The one-dimensional exponential model of [He–H–H–H]⁺

Four electrons on a continuous line repel by w(r) = exp(−r/3), in atomic units. Fixed nuclei of charges 2, 1, 1 and 1 at x = −4.5, −1.5, 1.5 and 4.5 attract each with v(x) = −2 exp(−|x + 4.5|/3) − exp(−|x + 1.5|/3) − exp(−|x − 1.5|/3) − exp(−|x − 4.5|/3). E is the lowest singlet, and E′ the second singlet. Nuclear repulsion is not included.

Bounds, including those on v and orbital energies, are rounded outwards (lower ones down, upper ones up). Gaps come from the printed numbers.

Cutting the line at ±15 with Neumann conditions can only lower E, and v ≥ −0.078 outside. With one, two, three or four electrons out there, their repulsion dropped and the rest bounded as below, the energy is at least −4.934 − 0.078 = −5.012, −3.712 − 2 × 0.078 = −3.868, −2.115 − 3 × 0.078 = −2.349 or −4 × 0.078 = −0.312. So a lower bound for |x| < 15 holds on the whole line, up to −5.012.

At the nuclei, v(−4.5) = −2 − exp(−1) − exp(−2) − exp(−3) = −2.553, v(−1.5) = −2 exp(−1) − 1 − exp(−1) − exp(−2) = −2.239, v(1.5) = −2 exp(−2) − exp(−1) − 1 − exp(−1) = −2.006 and v(4.5) = −2 exp(−3) − exp(−2) − exp(−1) − 1 = −1.603. Inside the cuts, orbitals 1 to 5 have energies of at least −2.115, −1.863, −1.641, −1.371, −1.178. Dropping w gives E ≥ −2 × 2.115 − 2 × 1.863 = −7.956.

A preliminary trial state gives E ≤ −5.75. Bazley's inequality w ≥ P[P(w + c)⁻¹P]⁻¹P − c holds for any projection P and shift c > 0. If P keeps the orbital products with energy under the cutoff −5.75 + 6c, all others stay at or above −5.75, and a finite matrix gives the bound. Projected singly, the pairs in the orbitals (1,1,2,2), even or odd under exchange, would trade means for harmonic means:
pair | number | ⟨w⟩ | 1/⟨1/(w + 0.02)⟩ − 0.02
(1,1) even | 1 | 0.653 | 0.569
(1,2) odd | 3 | 0.464 − 0.105 ≈ 0.359 | 0.289
(1,2) even | 1 | 0.464 + 0.105 ≈ 0.569 | 0.416
(2,2) even | 1 | 0.514 | 0.353
First order is about −7.956 + 0.653 + 3 × 0.359 + 0.569 + 0.514 ≈ −5.143. The cutoff −5.63 keeps 147 singlets and gives −5.766. The best trial state's main configurations in the first eight orbitals have these uncertified weights.
orbitals | energy | in that matrix's lowest state | in the best trial state
(1,1,2,3) | −2 × 2.115 − 1.863 − 1.641 = −7.734 | 0.3047 | 0.3043
(1,1,2,4) | −2 × 2.115 − 1.863 − 1.371 = −7.464 | 0.2384 | 0.2378
(1,1,2,2) | −2 × 2.115 − 2 × 1.863 = −7.956 | 0.1427 | 0.1419
(1,1,2,5) | −2 × 2.115 − 1.863 − 1.178 = −7.271 | 0.0779 | 0.0774
(1,2,2,3) | −2.115 − 2 × 1.863 − 1.641 = −7.482 | 0.0420 | 0.0397
(1,1,3,3) | −2 × 2.115 − 2 × 1.641 = −7.512 | 0.0328 | 0.0332
(1,1,3,4) | −2 × 2.115 − 1.641 − 1.371 = −7.242 | 0.0293 | 0.0300
all others | – | 0.1322 | 0.1357

Rayleigh–Ritz with walls at ±15 gives upper bounds, and gaps are relative to w's effect, 2.20.
c | cutoff | Neumann states | lower | upper | gap | time
0.02 | −5.63 | 147 | −5.7656 | −5.7573 | 0.38% | 0.20 s
0.15 | −4.85 | 433 | −5.7622 | −5.7590 | 0.15% | 0.44 s
0.3 | −3.95 | 1178 | −5.7610 | −5.7593 | 0.077% | 1.7 s
So −5.7610 ≤ E ≤ −5.7593. Removing electrons in turn (the least spin is lowest, by Lieb–Mattis) leaves [He–H–H–H]²⁺ in [−4.93360, −4.93289], costing 0.82570 to 0.82811, then [He–H–H–H]³⁺ in [−3.71178, −3.71176], costing 1.22111 to 1.22184, then [He–H–H–H]⁴⁺ in [−2.11482, −2.11481], costing 1.59694 to 1.59697.

The same method encloses the other state.
state | bound without w (inside the cuts) | main orbitals and weight | lower | upper | minus E
second singlet | −7.734 | (1,1,3,3), 24% | −5.5391 | −5.5374 | [0.2202, 0.2236]

Moving the four nuclei gives:
spacings | nuclear repulsion | that plus E | E′ − E
2, 2, 2 | 4w(2) + 3w(4) + 2w(6) = 3.1151 | [−3.7851, −3.7830] | [0.3434, 0.3484]
2.5, 2.5, 2.5 | 4w(2.5) + 3w(5) + 2w(7.5) = 2.4692 | [−3.8029, −3.8002] | [0.2744, 0.2797]
3, 3, 3 | 4w(3) + 3w(6) + 2w(9) = 1.977098 | [−3.7840, −3.7822] | [0.2202, 0.2236]
3.5, 3.5, 3.5 | 4w(3.5) + 3w(7) + 2w(10.5) = 1.5969 | [−3.7540, −3.7507] | [0.1727, 0.1790]
4.5, 4.5, 4.5 | 4w(4.5) + 3w(9) + 2w(13.5) = 1.0641 | [−3.6867, −3.6810] | [0.0997, 0.1104]
So along this path the total has a local minimum between (2, 2, 2) and (3, 3, 3).